One qubit and two modes with anisotropic and transverse coupling

With Pauli matrices X, Y, Z and untruncated oscillators a and b, in units of a's quantum,
H = 0.5Z + a†a + b†b + [(0.8X − 0.4iY)a† + h.c.] + 0.6X(b + b†).
Bound the ground energy E from below, by sums of squares and by constraints on the ground state's moments.

Bounds are rounded outwards (lower ones down, upper ones up). Gaps and percentages come from the printed numbers, unless stated otherwise.

H is real and commutes with Z(−1)^(a†a + b†b). A Ritz state with up to 12 quanta gives E ≤ −1.1015023, which is S ≈ 0.602 below the uncoupled level at −0.500. Dropping the squares A†A with A = 0.8X − 0.4iY + a and A†A with A = 0.6X + b leaves −1.16 − 0.14Z, so E ≥ −1.3000, a gap of 0.33 S.

Any other squares A†A may be dropped too, if what remains acts on the qubit alone. Letting A combine a, a†, b, b† and qubit operators of the same symmetry gives −1.1902, closing 55% of that gap. Further terms in A, the best pair first:
Za and Za†: −1.1229, 89% closed (in their place, the pair with Zb would reach about −1.1457).
Zb and Zb†: −1.1158, 93% closed.

Pruned and rounded, such a certificate is H = R + Σ Qᵢⱼvᵢ†vⱼ, with Q positive semidefinite and given by its lower triangle:
v = (X, iY, a, a†, b, b†, Za, Za†),
Q = [0.656; −0.233, 0.424; 0.217, −0.037, 0.227; 0.057, −0.013, 0.034, 0.017; 0.566, −0.043, −0.008, −0.002, 0.99; 0.034, −0.043, 0.002, 0.008, 0, 0.01; −0.28, 0.542, −0.017, −0.03, −0.009, −0.068, 0.732; 0.096, −0.016, 0.03, 0.017, 0.068, 0.009, −0.034, 0.024].
Expanding reproduces H's terms with oscillators, for example:
Xa: 0.217 + 0.057 + 0.542 − 0.016 = 0.8
iYa: 0.28 + 0.096 + 0.037 − 0.013 = 0.4
Xb: 0.566 + 0.034 = 0.6
a†a: 0.227 + 0.017 + 0.732 + 0.024 = 1
b†b: 0.99 + 0.01 = 1
iYb: 0.043 − 0.043 = 0
a²: 0.034 − 0.034 = 0
ab: 0.002 − 0.002 = 0
b†a: −0.008 + 0.008 = 0
Za²: 0.03 − 0.03 = 0
What remains is R = −1.131, so E ≥ −1.131. This short version closes 85% of the first gap.

Allowing every A that is linear in the oscillators is the same as minimizing ⟨H⟩ over moments of degree 2 with all ⟨A†A⟩ ≥ 0, and gives −1.1158. An eigenstate also has ⟨[H, O]⟩ = 0, which that optimum violates. Of the most violated cases, these four gain most, with shares from unrounded bounds:
[H, Xa] = −0.8 − 0.4Z − Xa + iYa + 0.8(Za² − Za†a) has the mean 0.049. Imposed alone, it closes 6.6% of what is left.
[H, Xb] = −0.6 − Xb + iYb + 0.8(Zab − Za†b) has the mean 0.035. Imposed alone, it closes 5.6% of what is left.
[H, iYa] = −0.4 − 0.8Z + Xa − iYa − 1.6(Za² + Za†a) − 1.2(Zab + Zb†a) has the mean −0.047. Imposed alone, it closes under 1% of what is left.
[H, iYb] = −0.6Z + Xb − iYb − 1.6(Zab + Za†b) − 1.2(Zb² + Zb†b) has the mean −0.038. Imposed alone, it closes under 1% of what is left.
A ground state has ⟨O†[H, O]⟩ ≥ 0 as well, since O cannot lower its energy. The cases that limit the fourth moments are
O = a²: ⟨1.6Xa†²a − 0.8iYa†²a + 2a†²a²⟩ ≤ 0.
O = ab: ⟨0.6Xa†b†a + 0.8Xa†b†b − 0.4iYa†b†b + 2a†b†ab⟩ ≤ 0.
O = b²: ⟨1.2Xb†²b + 2b†²b²⟩ ≤ 0.

In the table O runs over the products whose commutator fits the degree, and ⟨Oᵢ†[H, Oⱼ]⟩ is a positive matrix.
constraints | moments | lower bound | gap/S | time
degree 2: squares | 17 | −1.1158 | 0.024 | 10 ms
and [H, O] | 17 | −1.1139 | 0.021 | 20 ms
and O†[H, O] | 17 | −1.1139 | 0.021 | 20 ms
degree 4: squares alone | 75 | −1.1158 | 0.024 | 50 ms
and O†[H, O] for O = a², ab, b² | 75 | −1.1027 | 0.0020 | 40 ms
and [H, O] | 75 | −1.10213 | 0.0010 | 50 ms
and O†[H, O] | 75 | −1.1015037 | 2.3e-6 | 0.1 s
Squares of degree 4 alone gain nothing, as their quartic terms cannot cancel. The solver's residuals are bounded with the ground state's ‖aᵏψ‖ ≤ 1.2ᵏ and ‖bᵏψ‖ ≤ 0.6ᵏ, which follow from taking those powers for O. Maximizing ⟨H⟩ under the last row's constraints gives E ≤ −1.083 with no trial state.

With ⟨H⟩ held below the Ritz bound, the sixth row encloses these moments of the equal mixture of ground states:
moment | first row's optimum (uncertified) | proved
⟨Z⟩ | −0.003 | [−0.084, −0.076]
⟨Xa⟩ | −0.797 | [−0.759, −0.755]
⟨iYa⟩ | −0.250 | [−0.191, −0.184]
⟨Xb⟩ | −0.552 | [−0.542, −0.540]
⟨a²⟩ | 0.538 | [0.529, 0.532]
⟨a†a⟩ | 0.706 | [0.639, 0.644]
⟨b†b⟩ | 0.316 | [0.306, 0.308]